Bounds on the addition energy of a pentagonal bipyramid in the Hubbard model

The seven sites have one orbital each, and the 15 bonds are 1–2–3–4–5–6, 1–5, 1–6, 1–7, 2–6, 2–7, 3–6, 3–7, 4–6, 4–7 and 5–7. The Hamiltonian is H = −t Σ hᵢⱼ + U Σ nᵢ↑nᵢ↓, where hᵢⱼ = Σσ (c†ᵢσ cⱼσ + h.c.) hops along a bond. Here t = −1 and U = 2, so energies are in units of |t|.

E(N) is the lowest energy of this finite lattice model with N electrons and any spin. We bound Δ = E(9) + E(7) − 2E(8).

Bounds are rounded outwards (lower ones down, upper ones up). Differences and percentages come from the printed numbers.

The one-electron levels are −2.3166, −1.6180 (twice), 0, 0.6180 (twice) and 4.3166, so eight free electrons close a shell below a gap of 0.6180.

energy | N = 7 | N = 8 | N = 9 | second difference
free electrons | −11.1052 | −11.1052 | −10.4872 | 0.6180
least interaction energy | 0 | 2 | 4 | 0
best determinant found (upper bounds) | −7.845 | −6.355 | −4.769 | 0.096
Lanczos vector (upper bounds) | −8.127 | −6.620 | −4.918 | 0.195

The Lanczos vectors have spins 1/2, 0 and 1/2. To prove Δ > 0, lower bounds on E(7) and E(9) must add up to more than 2×(−6.620) = −13.240. For each N we minimize ⟨H⟩ over moments for which ⟨A†B⟩ is a positive semidefinite matrix and ⟨A†(Σnᵢ − N)⟩ = 0, averaging over the 20 permutations of the sites that preserve H, and verify the dual solution in interval arithmetic. For N = 7 and 9 every multiplet has a member with total Sᶻ = ½, so that is fixed too. At odd N, operators that lead to an impossible sector are set to annihilate the state. Rung 0 draws A and B from 1, cᵢσ, nᵢ, nᵢ↑nᵢ↓, cᵢ↑cᵢ↓ and the spins Sᵢ, and each later rung adds a family, all together with adjoints, spin-rotated images and i ↔ j.

rung | added | most moments | seconds | E(7) ≥ | E(8) ≥ | E(9) ≥ | Δ ≥ | Δ ≤
0 | – | 49 | 0.09 | −10.946 | −8.946 | −6.488 | −4.194 | 4.847
1 | nᵢ↓cᵢ↑ on the 7 sites | 67 | 0.1 | −8.511 | −7.422 | −5.552 | −0.823 | 1.799
2 | Sᶻᵢcⱼ↑ + S⁻ᵢcⱼ↓ on the 15 bonds | 168 | 0.3 | −8.281 | −6.998 | −5.249 | −0.290 | 0.951
3 | Sᶻᵢcₖ↑ + S⁻ᵢcₖ↓ on the 6 pairs i, k two bonds apart | 233 | 0.6 | −8.164 | −6.762 | −5.095 | −0.019 | 0.479
4 | nᵢcⱼ↑ on the 15 bonds | 381 | 2.0 | −8.161 | −6.756 | −5.072 | 0.007 | 0.467
5 | c†ⱼ↓cᵢ↑cᵢ↓ on the 15 bonds | 562 | 2.8 | −8.147 | −6.750 | −5.060 | 0.033 | 0.455
6 | c†ᵢσ cⱼσ′ and cᵢσ cⱼσ′ on the 15 bonds | 616 | 3.7 | −8.146 | −6.740 | −5.041 | 0.053 | 0.435

Rung 4 is the first to prove Δ > 0. By the last, eight electrons are favoured over both 7 and 9 for every chemical potential between −6.620 + 8.146 = 1.526 and −5.041 + 6.620 = 1.579. The last brackets on the three energies are 0.019, 0.120 and 0.123 wide, which makes that on Δ 0.382 wide, or 196% of the trial states' |Δ|.

Rung 6 gives these bounds when it is told less about the sector.

rung 6 with | E(7) ≥ | E(8) ≥ | E(9) ≥ | Δ ≥ | Δ ≤
no condition on Sᶻ | −8.154 | −6.740 | −5.065 | 0.021 | 0.435
only ⟨Σnᵢ⟩ = N | −8.155 | −6.742 | −5.072 | 0.013 | 0.439

These are some of the last rung's uncertified moments, with the symmetry-averaged trial states' in brackets.

moment | N = 7 | N = 8 | N = 9
⟨n₁⟩ | 0.949 (0.948) | 1.137 (1.141) | 1.215 (1.153)
⟨n₆⟩ | 1.127 (1.129) | 1.157 (1.148) | 1.462 (1.617)
Σ⟨nᵢ↑nᵢ↓⟩ | 1.313 (1.341) | 1.711 (1.763) | 2.485 (2.636)

Around other electron numbers, rung 6 gives:

N | E(N) ≥ | E(N) ≤ | Δ ≥ | trial Δ | Δ ≤
4 | −7.300 | −7.284 | – | – | –
5 | −8.176 | −8.146 | 0.158 | 0.189 | 0.249
6 | −8.834 | −8.819 | 1.316 | 1.365 | 1.395
7 | −8.146 | −8.127 | 0.680 | 0.815 | 0.853
8 | −6.740 | −6.620 | 0.053 | 0.195 | 0.435
9 | −5.041 | −4.918 | −0.083 | 0.045 | 0.291
10 | −3.179 | −3.171 | 0.512 | 0.637 | 0.653
11 | −0.789 | −0.787 | 0.007 | 0.016 | 0.020
12 | 1.612 | 1.613 | – | – | –